An electron in a fourfold-symmetric island with 9 facets

In nm, the crystal is cut out by z ≥ 0, x + z ≤ 5 and x + 2z ≤ 6, with their images under x → −x, y → −y and x ↔ y. Bound the lowest eigenvalue λ of the continuum −∇² with hard walls, and the confinement energy 38.1λ/m meV for an effective mass of m = 0.13 electron masses.

Bounds are rounded outwards (lower ones down, upper ones up). Gaps, percentages and energies in meV come from the printed bounds.

facet | copies | corners | area | distance from (0, 0, 3/2) | copies×area/distance
z = 0 | 1 | (−5, −5, 0), (5, −5, 0), (5, 5, 0), (−5, 5, 0) | 100 | 3/2 | 200/3
x + z = 5 | 4 | (5, −5, 0), (5, 5, 0), (4, 4, 1), (4, −4, 1) | 9√2 | 7√2/4 | 144/7
x + 2z = 6 | 4 | (4, −4, 1), (4, 4, 1), (0, 0, 3) | 8√5 | 3√5/5 | 160/3

The volume is 50 + 42 + 32 = 124, and a ball of that volume has a lower level (Faber–Krahn), so λ ≥ 1.031. A trial state that is constant on scaled copies of the surface gives λ ≤ π²Σ(area/distance)/(3×volume) ≈ π²×140.57/(3×124.00), at most 3.730.

The section at height z has the area S = 100 − 40z + 4z² for 0 ≤ z ≤ 1 and 144 − 96z + 16z² for 1 ≤ z ≤ 3. By Faber–Krahn in the plane it costs at least V = (2.4048255…)²π/S, so the lowest level of −f″ + Vf is a lower bound. With each slab's least V, integrate −f″ + Vf = 1.74f downwards from f(3) = 0:

down to z | largest S | V ≥ | −f′/f
2.8 | 0.6400 | 28.3 | 6.66
2.6 | 2.560 | 7.09 | 3.41
2.4 | 5.760 | 3.15 | 2.21
2.2 | 10.24 | 1.77 | 1.54
2 | 16.00 | 1.13 | 1.08
1.8 | 23.04 | 0.788 | 0.727
1.6 | 31.36 | 0.579 | 0.428
1.4 | 40.96 | 0.443 | 0.151
1.2 | 51.84 | 0.350 | −0.128
1 | 64.00 | 0.283 | −0.437
0.8 | 70.56 | 0.257 | −0.812
0.6 | 77.44 | 0.234 | −1.34
0.4 | 84.64 | 0.214 | −2.28
0.2 | 92.16 | 0.197 | −4.84
0 | 100.0 | 0.181 | −497

With no node, λ ≥ 1.74. Among states even under x → −x and y → −y, Liu's Crouzeix–Raviart bound (12930 faces) puts the first two levels above 2.01 and 3.35. Given the second, Lehmann–Goerisch turns each Ritz upper bound into a lower one, here with polynomials on 100 tetrahedra:

degree | functions | lower | upper | gap/upper | time
2 | 119 | 2.16 | 2.46 | 12% | 20 ms
3 | 415 | 2.351 | 2.370 | 0.80% | 60 ms
4 | 1002 | 2.3622 | 2.3649 | 0.11% | 0.1 s
6 | 3449 | 2.36391 | 2.36429 | 0.016% | 0.7 s

With 2.36391 ≤ λ ≤ 2.36429, the energy is 692.80 to 692.92 meV, of which Faber–Krahn proves 44% and the slices 74%. The lowest level that is odd under x → −x lies in [3.4137, 3.4235], by the same method, so it is 307.5 to 310.6 meV higher.